Ground state of 11 particles with the Yukawa repulsion exp(−2r)/r in a 2D Mexican-hat trap

11 identical classical particles move in 2 dimensions, each with the energy U = ρ⁴/4 − ρ²/2 at distance ρ from the centre. Each of the 55 pairs adds v = exp(−2r)/r, with r the straight-line distance. Enclose the lowest energy E₀ over all configurations.

Bounds, including the cost of any other n, are rounded outwards (lower ones down, upper ones up). Gaps come from the printed bounds.

The tangent in r² at r = 1.71 gives v ≥ 0.061407 − 0.014459r² (rounded outwards). As Σ_pairs r² ≤ 11 Σρ², each particle is left with U − 0.159049ρ² ≥ −0.43435, and E₀ ≥ −1.41. A regular 11-gon at ρ = 1.28 has the distances 0.721, 1.384, 1.935, 2.329, 2.534. Unrounded, they give v = 0.3277, 0.04536, 0.01079, 0.004076, 0.002485, with U = −0.14811, so E₀ ≤ 2.666.

The best of 600 numerical descents (one mirror line), with its particles grouped by ρ, and with distances and energies from the unrounded positions:
particles | ρ | azimuths φ (°) | nearest r | ΣU | Σv within
2 | 0.492 | 91 269 | 0.88 | −0.2128 | 0.1420
9 | 1.26 to 1.36 | 0 39 79 121 160 200 239 281 321 | 0.85 to 0.88 | −1.0970 | 1.9391
Pairs between rows add 1.3649. The total, verified and rounded up, gives E₀ ≤ 2.1362.

Let K(x, x′) = Σ_m K_m(ρ, ρ′) cos m(φ − φ′). If each K_m is a positive semidefinite form in a few functions of ρ, then Σ_ij K, with i = j included, is a sum of squares. Subtracting it and sharing the one-body terms among the pairs gives E₀ ≥ 55 min [v − 2K(x, x′) + W(x) + W(x′)] with W = [U − K(x, x)]/10. With functions adapted to the trial configuration above, a semidefinite program picks K at sampled positions, and the minimum is then bounded rigorously on small cells, and far out by the growth of U. Its dual, the relaxed optimum, is a pair distribution that no configuration need have. The table gives its (uncertified) particle count and mean ρ in zones cut midway between the rows above. Gaps are relative to 11a|v′(a)| = 5.94, with a = 0.880 the median nearest distance.
functions for m = 0, 1, … | relaxed optimum | lower bound | gap | seconds
3 1 1 | 0.01 at 0.53, 10.99 at 1.18 | −0.35 | 42% | 9.4
4 2 1 1 1 | 0.67 at 0.61, 10.33 at 1.23 | 1.282 | 14% | 10
5 3 3 2 2 1 1 | 1.49 at 0.37, 9.51 at 1.29 | 2.006 | 2.2% | 12
6 5 4 4 3 3 2 2 1 1 1 | 1.88 at 0.47, 9.12 at 1.3 | 2.1275 | 0.15% | 17
8 6 6 5 5 5 4 4 3 3 2 2 2 1 1 1 | 1.99 at 0.49, 9.01 at 1.31 | 2.1334 | 0.047% | 22

A harmonic costs nothing on a thin ring where its own sum vanishes. On the trial's largest row, the unrounded angles give Σ_ij cos m(φ − φ′) = 4×10⁻⁵, 0.02, 0.0003, 0.005, 0.01, 0.001, 0.28, 0.003, 79.98, 0.004, 0.75, 0.01, 0.04, 0.1 for m = 1 to 14. Most of the best kernel's gap of 0.0028 is lost in passing from sampled positions to whole cells.

The number n of particles with ρ < 0.875 is 2 in the trial and 1.99 in the best kernel's relaxed optimum. Once n is fixed, pairs with two, one or no particles there can have separate minima. For n = 2 a new kernel gives 1 × 0.0386768 + 18 × 0.0412201 + 36 × 0.0375668 ≥ 2.1330. One more kernel is made for n = 0 to 1 together and one for n = 3 to 11 together (65 s in all), and each n takes the best bound from any kernel, the earlier ones included:
n | E, at least
0 | 2.3348
1 | 2.1660
2 | 2.1334
3 | 2.2448
4 | 2.3716
5 to 11 | 2.4969
Every ground state thus has n = 2, and any other n costs at least 0.029 more. In all, 2.1334 ≤ E₀ ≤ 2.1362, a gap of 0.047% against the tangent's 60%.